Two-mode Rabi model: third level of a sector

A doublet (σz = ±1, σ₊ = σ₋† = |↑⟩⟨↓|) couples to untruncated oscillators a and b. In units of a's quantum,
H = a†a + b†b + 0.1σz + 0.25(ab + a†b†)(σ₊ + σ₋).
Enclose the third-lowest eigenvalue E among the states that H connects to |0,0,↓⟩ (no quanta in a, none in b).

Bounds are rounded outwards (lower ones down, upper ones up). Gaps and percentage errors come from the printed numbers.

abσ₊ annihilates |0,0,↓⟩, and a†b†σ₊ and a†b†σ₋ alternately generate |0,0,↓⟩, |1,1,↑⟩, |2,2,↓⟩, |3,3,↑⟩, |4,4,↓⟩, …. In this chain d(n) = ⟨n|H|n⟩ and β(n) = ⟨n−1|H|n⟩², counting sites from 0.
|2j,2j,↓⟩: d(2j) = 2j + 2j − 0.1 = 4j − 0.1, β(2j) = 0.0625(2j)².
|2j+1,2j+1,↑⟩: d(2j+1) = (2j+1) + (2j+1) + 0.1 = 4j + 2.1, β(2j+1) = 0.0625(2j+1)².
Thus d = −0.1, 2.1, 3.9, 6.1, 7.9, 10.1, 11.9, 14.1, … and β = 0, 0.0625, 0.25, 0.5625, 1, 1.5625, 2.25, 3.0625, ….

For any weight q > 0, a link can lower the energy by at most qψ(n)² + (β/q)ψ(n−1)², by a completed square. So H ≥ diag R, with R(n) = d(n) − q(n) − β(n+1)/q(n+1) and q(0) = 0. For the tail, q(2j) = 0.625(2j) and q(2j+1) = 0.625(2j+1) give
R(2j) = 4j − 0.1 − 0.625(2j) − 0.1(2j+1) = 2.55j − 0.2,
R(2j+1) = 4j + 2.1 − 0.625(2j+1) − 0.1(2j+2) = 2.55j + 1.275.
Beyond site 5, R(n) ≥ R(6) = 7.45 ≥ x = 3.777, so there the pivots of H − x, eliminated inwards by p(n) = d(n) − x − β(n+1)/p(n+1), are at least q(n). From q(6) = 3.75, rounding down:
p(5): 6.323 − 2.25/3.75 → 5.723
p(4): 4.123 − 1.5625/5.723 → 3.849
p(3): 2.323 − 1/3.849 → 2.063
p(2): 0.123 − 0.5625/2.063 → −0.15
p(1): −1.677 + 0.25/0.15 → −0.011
p(0): −3.877 + 0.0625/0.011 → 1.804
With two negative pivots, Sylvester's law of inertia allows at most two levels below x, so E ≥ 3.777.

Cutting the chain after site 5 can only raise each level (Ritz). At x = 3.779, rounding up:
p(5): 6.321 → 6.321
p(4): 4.121 − 1.5625/6.321 → 3.874
p(3): 2.321 − 1/3.874 → 2.063
p(2): 0.121 − 0.5625/2.063 → −0.151
p(1): −1.679 + 0.25/0.151 → −0.023
p(0): −3.879 + 0.0625/0.023 → −1.161
Three are negative, so E < 3.779.

Likewise, with more digits and enough sites to converge, for levels 1 to 4:
level | uncoupled | lower | upper
1 | −0.1 | −0.1289 | −0.1288
2 | 2.1 | 1.9885 | 1.9886
3 | 3.9 | 3.7778 | 3.7779
4 | 6.1 | 5.8120 | 5.8121
Levels 2 and 3 stay at least 1.78 apart.

Levels 2 to 4 have the mean spacing D ≈ 1.91. Each row is a separate certificate, whose pivots keep more digits than the worked ones.
last site kept | lower (pivots) | upper (chain cut there) | gap/D | time
2 | 3.75 | 4.04 | 0.15 | 3 ms
3 | 3.761 | 3.804 | 0.023 | 4 ms
4 | 3.7759 | 3.7796 | 0.0019 | 4 ms
5 | 3.77772 | 3.77792 | 1.0e-4 | 4 ms
7 | 3.77782838 | 3.77782867 | 1.5e-7 | 3 ms
8 | 3.7778285494 | 3.7778285587 | 4.9e-9 | 3 ms

The uncertified eigenvector's largest weights are 81.1% on |2,2,↓⟩, 10.7% on |3,3,↑⟩ and 7.3% on |1,1,↑⟩, with ⟨a†a⟩ ≈ 2.05, ⟨b†b⟩ ≈ 2.05 and ⟨σz⟩ ≈ −0.638. Second-order perturbation theory about site 2 gives 3.9 + 0.25/1.8 − 0.5625/2.2 ≈ 3.7832, which is too high by 0.28% of D.